Temple and Lehmann bounds for a Coulomb potential with an exponential core in two dimensions, |m| = 1

In the continuum in two dimensions, H = −½∇² + V(r) in atomic units, with V(r) = −1/r + 10e^(−2r). Bound the lowest level E with |m| = 1, using N-term polynomials in r times r^(3/2) e^(−0.35r) or in r² times r^(3/2) e^(−0.035r²) as reduced radial functions. Errors are relative to the binding energy.

Bounds are rounded outwards (lower ones down, upper ones up), and Temple's parameter ρ is rounded down. Errors and the gap come from the printed numbers.

Temple's bound, E ≥ ⟨H⟩ − σ²/(ρ − ⟨H⟩) with σ² = ⟨H²⟩ − ⟨H⟩², follows from (H − E)(H − ρ) ≥ 0. It needs a ρ above ⟨H⟩ and no higher than the rest of this sector's spectrum. Interval arithmetic shows V ≥ −1/r. That Coulomb potential, a constant plus ½[−b/r] with b = 2, adds ½[−b²/(2n + 3)²] to that constant for n nodes. It therefore has its second level at ½[−(2/5)²] ≈ −0.08000, so take ρ = −0.08. For reference, node counting gives −0.1406172 < E < −0.1406171. The tables give the N-term Ritz upper bound, that state's variance and Temple bound, and Lehmann's lower bound. Brackets give errors from the middle of the node count's interval.

For u = r^(3/2) e^(−0.35r), Hu/u = −0.475/r − 0.06125 + 10e^(−2r). ⟨1/r⟩ = 7/30 ≈ 0.233333 and ⟨e^(−2r)⟩ = 2401/531441 ≈ 0.00451791, so ⟨H⟩ ≈ −0.126904. The square is 0.225625/r² + 0.0581875/r + 0.0037515625 − 9.5e^(−2r)/r − 1.225e^(−2r) + 100e^(−4r), so ⟨H²⟩ ≈ 0.0184260 + 0.0135771 + 0.0037516 − 0.0386281 − 0.0055344 + 0.0492040 ≈ 0.040796 and σ² ≈ 0.02469. Temple subtracts 0.02469/0.04690 ≈ 0.5264.
With u normalized and ru added, the matrices of 1, H and H² are S ≈ [[1, 5.71429], [5.71429, 40.8163]], H ≈ [[−0.126904, −0.758068], [−0.758068, −4.59034]] and G ≈ [[0.0407962, 0.0972441], [0.0972441, 0.588345]]. From the unrounded entries, Ritz's equation is λ² + 0.135542λ + 0.000963623 ≈ 0. Lehmann's bound, the best Temple bound in the span, is the root below ρ of det(G − ρH − λ(H − ρS)), here λ² − 1.01909λ − 0.191381 ≈ 0.
N | Ritz | its σ² | its Temple bound | Lehmann
1 | −0.1269 (9.8%) | 0.0247 | −0.654 (365%) | −0.654 (365%)
2 | −0.128 (9.0%) | 0.01586 | −0.459 (226%) | −0.163 (16%)
3 | −0.1350 (4.0%) | 0.00490 | −0.225 (60%) | −0.157 (12%)
4 | −0.1389 (1.2%) | 0.00142 | −0.164 (17%) | −0.154 (9.5%)
6 | −0.14038 (0.17%) | 0.00194 | −0.173 (23%) | −0.154 (9.5%)
8 | −0.14040 (0.15%) | 0.00187 | −0.172 (22%) | −0.1489 (5.9%)
At N = 8 (60 ms), the Ritz state's innermost 1% of probability carries 96% of σ², and its outermost 1% carries under 1%. The node count's ρ = −0.0598 would take Lehmann's bound to −0.140717 (0.071%).

For u = r^(3/2) e^(−0.035r²), Hu/u = −1/r + 0.14 − 0.00245r² + 10e^(−2r). ⟨1/r⟩ = √7 √π/20 ≈ 0.2344736, ⟨r²⟩ = 200/7 ≈ 28.57143 and ⟨e^(−2r)⟩ ≈ 0.002725612, so ⟨H⟩ ≈ −0.137217. The square is 1/r² − 0.28/r + 0.0196 + 0.0049r − 0.000686r² + 0.0000060025r⁴ − 20e^(−2r)/r + 2.8e^(−2r) − 0.049r²e^(−2r) + 100e^(−4r), so ⟨H²⟩ ≈ 0.0700000 − 0.0656526 + 0.0196000 + 0.0246197 − 0.0196000 + 0.0073500 − 0.0407698 + 0.0076317 − 0.0004947 + 0.0211263 ≈ 0.023811 and σ² ≈ 0.004982. Temple subtracts 0.004982/0.05722 ≈ 0.08707.
Adding r²u gives S ≈ [[1, 28.5714], [28.5714, 1224.49]], H ≈ [[−0.137217, −3.92348], [−3.92348, −121.58]] and G ≈ [[0.0238107, 0.566008], [0.566008, 17.3498]]. From the unrounded entries, Ritz's equation is λ² + 0.160235λ + 0.00315842 ≈ 0. Lehmann's is λ² + 0.0650254λ − 0.0257480 ≈ 0.
N | Ritz | its σ² | its Temple bound | Lehmann
1 | −0.1372 (2.4%) | 0.00498 | −0.225 (60%) | −0.225 (60%)
2 | −0.1372 (2.4%) | 0.00497 | −0.225 (60%) | −0.197 (40%)
3 | −0.1383 (1.6%) | 0.00551 | −0.233 (66%) | −0.194 (38%)
4 | −0.1385 (1.5%) | 0.00509 | −0.226 (61%) | −0.179 (27%)
6 | −0.1388 (1.3%) | 0.00443 | −0.215 (53%) | −0.172 (22%)
8 | −0.1392 (1.0%) | 0.00357 | −0.200 (42%) | −0.168 (19%)
At N = 8 (1.9 s), the Ritz state's innermost 1% of probability carries 80% of σ², and its outermost 1% carries 1%.

With ρ = −0.08, the tables give at best −0.1489 ≤ E ≤ −0.14040, a gap of 6.0%.